Exact dimer ground states of a spin-(1, 1, ½, ½) chain with two dimers per cell

Each cell n ∈ ℤ has spins aₙ, bₙ, cₙ and dₙ of lengths 1, 1, ½ and ½ (ħ = 1), in that order. With Tₙ = aₙ + bₙ and Uₙ = cₙ + dₙ,

H = D + λV, D = Σₙ [0.5 Tₙ² + 0.5 Uₙ²], V = Σₙ [cₙ·Tₙ − aₙ₊₁·Uₙ].

Singlets on these dimers have energy 0. Bracket the range −λ₋ ≤ λ ≤ λ₊ in which no state is lower.

Bounds are rounded outwards (lower ones down, upper ones up), but values after ≈ are rounded to the nearest. Percentages come from the printed bounds.

If C is a spin, or a sum of spins, outside a dimer of total spin T, and has length at most ℓ, then −r T²/2 ≤ C·T ≤ ℓ T²/2, with r = 1 for ℓ = ½ and ℓ + 1 otherwise, the triplet being the worst case. H ≥ 0 as long as each dimer's term in D pays for its terms in λV.

For λ > 0, the terms of V, grouped by dimer, obey cₙ·Tₙ ≥ −Tₙ²/2 and −aₙ₊₁·Uₙ ≥ −Uₙ²/2, so λ₊ ≥ 1. H is also the sum of the translates of

0.5 T₂² + 0.45 U₁² + 0.05 U₂² + λ[c₂·T₂ − a₂·U₁],

which on c₁…d₂ first turns negative at |λ| = 1.1000 for total spin 0, 1.0562 for 1, 1.0748 for 2 and 1.6120 for 3 (and no sooner for any other), so λ₊ ≥ 1.056.

Any state with ⟨λV⟩ < 0 wins once |λ| > ⟨D⟩/|⟨V⟩|. Trial states that gained little or nothing are left out. As a product state that repeats every two cells, couple d₁ + a₂ (spin 3/2) with b₂ to total spin ½, pointing down, so that ⟨d₁·b₂⟩ = −5/6, ⟨a₂·b₂⟩ = −5/3, ⟨dᶻ₁⟩ = −5/18, ⟨aᶻ₂⟩ = −5/9 and ⟨bᶻ₂⟩ = 1/3; likewise d₂ + a₃ with b₃, pointing up; point c₂ up and c₁ down. Per cell this has ⟨D⟩ = 11/9 and ⟨V⟩ = −8/9, so λ₊ ≤ 11/8 ≈ 1.3750. The best state of a finite run, with singlets elsewhere, gives λ₊ ≤ 1.2070 on a₁…b₂ (total spin 1) and 1.1569 on a₁…d₂ (0). Matrix-product states of bond dimension χ give λ₊ ≤ 1.8593/1.6454 ≤ 1.13 (χ = 4), 1.5332/1.3890 ≤ 1.1039 (χ = 8) and 1.3976/1.2720 ≤ 1.0988 (χ = 16). The shares printed above for c₁…d₂ are rounded, so its optimized bound below is higher. Sharing each term among its copies in a cluster, equally or optimally, gives these lower bounds on λ₊:

best cluster tried of each length | equal shares | optimized | short of 1.0988 by | time
c₁…c₂ | 0.9999 | 0.9999 | 9.0% | 0.02 s
c₁…d₂ | 0.775 | 1.0599 | 3.5% | 0.04 s
c₁…a₃ | 0.9999 | 1.064 | 3.2% | 0.06 s
c₁…b₃ | 0.713 | 1.065 | 3.1% | 0.2 s
c₁…c₃ | 0.9999 | 1.075 | 2.2% | 0.7 s
c₁…d₃ | 0.890 | 1.076 | 2.1% | 2 s

So 1.076 ≤ λ₊ ≤ 1.0988. The lower bound comes from the row c₁…d₃, and the upper from the state with χ = 16, by separate certificates that are not printed.

For λ < 0, the terms of −V, grouped by dimer, obey −cₙ·Tₙ ≥ −(1/2) Tₙ²/2 and aₙ₊₁·Uₙ ≥ −2 Uₙ²/2, so λ₋ ≥ 1/2. H is also the sum of the translates of

0.5 T₂² + 0.5 U₁² + λ[c₂·T₂ − a₂·U₁],

which on c₁…c₂ first turns negative at |λ| = 1.0141 for total spin ½, 0.8921 for 3/2 and 1.8814 for 5/2 (and no sooner for any other), so λ₋ ≥ 0.892.

As a product state that repeats every cell, couple d₁ + b₂ (spin 3/2) with a₂ to total spin ½, pointing up, so that ⟨d₁·a₂⟩ = −5/6, ⟨a₂·b₂⟩ = −5/3, ⟨dᶻ₁⟩ = 5/18, ⟨bᶻ₂⟩ = 5/9 and ⟨aᶻ₂⟩ = −1/3; point c₁ up. Per cell this has ⟨D⟩ = 11/9 and ⟨V⟩ = 10/9, so λ₋ ≤ 11/10 ≈ 1.1000. Finite runs give λ₋ ≤ 1 on c₁…b₂ (total spin 1), 0.9448 on c₁…d₂ (1), 0.9236 on c₁…b₃ (1) and 0.9174 on c₁…d₃ (1). Matrix-product states give λ₋ ≤ 1.5678/1.7226 ≤ 0.9102 (χ = 8). Clusters give these lower bounds on λ₋:

best cluster tried of each length | equal shares | optimized | short of 0.9102 by | time
c₁…c₂ | 0.892 | 0.892 | 2.0% | 0.02 s
b₁…c₂ | 0.892 | 0.892 | 2.0% | 0.03 s
a₁…c₂ | 0.758 | 0.892 | 2.0% | 0.07 s
c₁…b₃ | 0.823 | 0.896 | 1.6% | 0.2 s
c₁…c₃ | 0.892 | 0.9016 | 0.94% | 0.5 s
b₁…c₃ | 0.892 | 0.9016 | 0.94% | 6 s

So 0.9016 ≤ λ₋ ≤ 0.9102. The lower bound comes from the row c₁…c₃, and the upper from the state with χ = 8, by separate certificates that are not printed.